Four protons and six neutrons in the 0f7/2 shell with a Gaussian force: bounds on the lowest T = 1 level

Four protons and six neutrons occupy one j = 7/2 orbit, a finite basis of 16 states, as in the simplest model of ⁵⁰Cr on a ⁴⁰Ca core. In MeV,
H = −2 n₀ − 1.46 n₁ − 1.5 n₂ − 1.59 n₃ − 0.9 n₄ − 1.82 n₅ − 0.44 n₆ − 3.05 n₇,
where n_J counts the pairs of angular momentum J = 0, …, 7 (isospin 1 for even J, 0 for odd). The pair energies come, scaled and rounded, from an attraction ∝ exp(−r²/μ²) that acts only in even partial waves, with μ = 2 in units of the oscillator length. Bound E, the lowest of the 124 levels with isospin T = 1 and any total spin I.

Bounds are rounded outwards (lower ones down, upper ones up), and the certificate's collected terms down. Gaps and percentages come from the printed numbers.

⟨H⟩ depends only on the mean n_J ≥ 0, so minimizing it under any conditions that every state obeys bounds E from below. There are 10·9/2 = 45 pairs, so E ≥ 45·(−3.05) = −137.25. Written as a sum over pairs, T² fixes Y = n₀ + n₂ + n₄ + n₆ at T(T + 1)/2 + 3·10·8/8 = 31. These sum rules give −104.70, at n₀ = 31 and n₇ = 14.

The square of the rank-k multipole operator (k = 1, …, 7) can't be negative. Recoupled into pairs, it is G_k = 10 + 2 Σ R_k(J) n_J ≥ 0, with R_k(J) = −8(−1)^J{7/2 7/2 J; 7/2 7/2 k} (a 6j symbol). The isovector one (k ≥ 1) is G′_k = 30 + 2 (Σ_(J even) − 3 Σ_(J odd)) R_k(J) n_J ≥ 0. The six holes form pairs too. In a channel of w = 2J + 1 (singlet) or 3(2J + 1) (triplet) states, reordering the operators counts h_J = n_J + w(1 − 2·10/16) ≥ 0 of them, so n₀ ≥ 3/4, n₁ ≥ 3/4, n₂ ≥ 15/4, n₃ ≥ 7/4, n₄ ≥ 27/4, n₅ ≥ 11/4, n₆ ≥ 39/4 and n₇ ≥ 15/4. The SO(5) quasi-spin Casimir gives n₀ = [(10 − v)(12 − v)/4 + t(t + 1) − 2]/8 at seniority v and reduced isospin t. State counting allows (v, t) = (0, 0), (2, 1), (4, 2), (4, 1), (4, 0) and (6, 1), with n₀ = 7/2, 5/2, 2, 3/2, 5/4 and 3/4, so n₀ ≤ 7/2.

Of these 23 inequalities the minimum violates 15. Each step imposes the violated one that raises the bound most. Only the closest runners-up are named, and bounds come from the unrounded minima.
1. G₇ = 10 − (12870 n₀ − 10010 n₁ + 6006 n₂ − 2730 n₃ + 910 n₄ − 210 n₅ + 30 n₆ − 2 n₇)/6435 is −52.0 there. Imposing G₇ ≥ 0 gives E ≥ −74.86, at n₂ ≈ 7.10, n₄ ≈ 23.90 and n₇ = 14. In its place, G₁ (which was −30) would give −87.02, n₆ ≥ 39/4 would give −89.49 and G′₁ (which was −97) would give −89.66.
2. G′₂ = 30 + (210 n₀ − 510 n₁ + 98 n₂ − 30 n₃ − 70 n₄ + 330 n₅ − 70 n₆ − 294 n₇)/105 is −18.5 there. Imposing G′₂ ≥ 0 gives E ≥ −71.15, at n₂ ≈ 7.22, n₄ ≈ 23.78, n₅ ≈ 3.08 and n₇ ≈ 10.92. In its place, n₆ ≥ 39/4 would give −71.39, n₅ ≥ 11/4 would give −71.55 and G′₁ (which was −64) would give −71.76.
3. Imposing n₆ ≥ 39/4 gives E ≥ −68.21, at n₂ ≈ 8.89, n₄ ≈ 12.36, n₅ ≈ 2.63, n₆ = 39/4 and n₇ ≈ 11.37. In its place, G₆ (which was −9.9) would give −68.94.
4. G′₁ = 30 − (126 n₀ − 354 n₁ + 102 n₂ − 234 n₃ + 46 n₄ − 18 n₅ − 42 n₆ + 294 n₇)/63 is −39.2 there. Imposing G′₁ ≥ 0 gives E ≥ −67.22, at n₁ ≈ 5.12, n₂ ≈ 18.91, n₄ ≈ 2.34, n₅ ≈ 1.71, n₆ = 39/4 and n₇ ≈ 7.17. In its place, n₃ ≥ 7/4 would give −67.41.
5. G₁ = 10 − (126 n₀ + 118 n₁ + 102 n₂ + 78 n₃ + 46 n₄ + 6 n₅ − 42 n₆ − 98 n₇)/63 is −14.4 there. Imposing G₁ ≥ 0 gives E ≥ −64.75, at n₀ ≈ 1.73, n₁ ≈ 3.95, n₂ ≈ 13.59, n₅ ≈ 1.96, n₆ ≈ 15.68 and n₇ ≈ 8.09. In its place, G′₇ (which was −12) would give −65.52.
6. Imposing n₄ ≥ 27/4 gives E ≥ −64.06, at n₀ ≈ 4.41, n₁ ≈ 3.64, n₂ ≈ 6.33, n₄ = 27/4, n₅ ≈ 2.60, n₆ ≈ 13.51 and n₇ ≈ 7.76. In its place, G₃ (which was −12) would give −64.12.
7. G₃ = 10 − (462 n₀ + 286 n₁ + 22 n₂ − 186 n₃ − 202 n₄ + 6 n₅ + 238 n₆ − 98 n₇)/231 is −8.72 there. Imposing G₃ ≥ 0 gives E ≥ −63.82, at n₀ ≈ 2.73, n₁ = 30/17, n₂ ≈ 8.30, n₃ ≈ 3.40, n₄ = 27/4, n₅ ≈ 0.739, n₆ ≈ 13.23 and n₇ ≈ 8.09. In its place, n₀ ≤ 7/2 would give −63.93.
8. Imposing n₅ ≥ 11/4 gives E ≥ −62.95, at n₀ ≈ 6.14, n₁ ≈ 2.25, n₃ ≈ 1.62, n₄ ≈ 13.82, n₅ = 11/4, n₆ ≈ 11.05 and n₇ ≈ 7.38.
9. G₅ = 10 − (6006 n₀ + 286 n₁ − 3146 n₂ + 78 n₃ + 2678 n₄ − 2178 n₅ + 742 n₆ − 98 n₇)/3003 is −15 there. Imposing G₅ ≥ 0 gives E ≥ −62.90, at n₀ = 7/2, n₁ = 15/8, n₂ = 374/63, n₃ = 183/88, n₄ ≈ 9.14, n₅ = 11/4, n₆ ≈ 12.43 and n₇ = 321/44. In its place, n₀ ≤ 7/2 would give −62.90.
Now all 23 hold, and G′₂, n₆ ≥ 39/4 and n₄ ≥ 27/4 are no longer tight. For a certificate, subtract the conditions with rounded multipliers, collect terms, and give all 45 pairs the lowest coefficient:
H ≥ H − 0.061435 G₇ − 0.24699 G′₁ − 0.2446 G₁ − 0.12452 G₃ − 0.46238 h₅ − 0.0032848 G₅ − 1.6925 (Y − 31)
≥ 41.9909 − 2.3309 n₀ − 2.3308 n₁ − 2.3309 n₂ − 2.3308 n₃ − 2.3309 n₄ − 2.3309 n₅ − 2.3309 n₆ − 2.3309 n₇
≥ 41.9909 − 45·2.3309 ≥ −62.90.
Leaving out one group at a time, the linear program falls to −65.66 without the odd-rank G_k, to −65.47 without the G′_k and to −63.91 without the hole pairs, and can spare seniority or the even-rank G_k.

Trial states in this sector bound E from above. The one of seniority 0, with n_J ≈ 3.50, 1.17, 5.09, 2.72, 9.17, 4.28, 13.24, 5.83, gives E ≤ −60.32. The best T = 1 vector in 166 determinants (20 ms), with n_J ≈ 2.79, 1.63, 6.42, 2.62, 8.84, 3.07, 12.95, 6.68, gives E ≤ −61.36. The best vector's excess of 1.54 MeV over −62.90 comes from the certificate's terms (multiplier times value in the unrounded state), led by 0.24699·4.81 for G′₁ (77%), 0.46238·0.324 for h₅ (10%), 0.12452·1.06 for G₃ (9%) and 0.061435·0.865 for G₇ (3%).

For O of the form a†a†a† (T1) or a†a†a (T2), the three-body terms of O†O + OO† ≥ 0 cancel, which leaves 37 matrix conditions on the n_J, of size ≤ 8. Step 9 violates twelve, above all T2 at rank 9/2 and isospin 1/2. That one implies −75 n₀ + 154 n₁ − 29 n₂ + 120 n₃ − 13 n₄ + 67 n₅ + 19 n₆ − 68 n₇ ≥ 0, where step 9 has −91, and this cut alone gives −62.66. With all 37, a minimum (uncertified) has n_J ≈ 2.45, 1.62, 7.22, 2.73, 8.37, 2.75, 12.95, 6.91.
conditions | E ≥ | gap | time
sum rules | −104.70 | 1103% | <1 ms
linear program | −62.90 | 39% | 3 ms
+ T1 | −62.90 | 39% | 30 ms
+ T2 | −61.74 | 9.7% | 80 ms
Gaps to the upper bound are shares of the 3.93 MeV of binding below −57.43, the mean energy of all T = 1 states. So −61.74 ≤ E ≤ −61.36 MeV, with the lower bound from the T2 row, whose own certificate isn't printed.

At fixed I, Σ J(J + 1) n_J is fixed too, and each spin gets its own two lower bounds and upper bound. Here are eight of them.
I | levels | linear program | + T1, T2 | E ≤
0 | 5 | −62.897 | −61.739 | −61.365
1 | 4 | −62.723 | −61.450 | −59.623
2 | 13 | −62.785 | −61.680 | −61.050
3 | 11 | −62.576 | −61.470 | −59.876
4 | 17 | −62.568 | −61.500 | −60.627
5 | 13 | −62.376 | −61.348 | −59.782
6 | 16 | −62.228 | −61.155 | −60.110
7 | 11 | −61.900 | −60.850 | −59.213
The lowest T = 1 level lies at or below −61.365. Run on all 15 possible spins, listed or not, the linear program leaves I ≤ 8 for it, the least bound among the rest being −61.362 at I = 9. Adding T1 and T2 leaves I ≤ 4, the least bound among the rest being −61.348 at I = 5.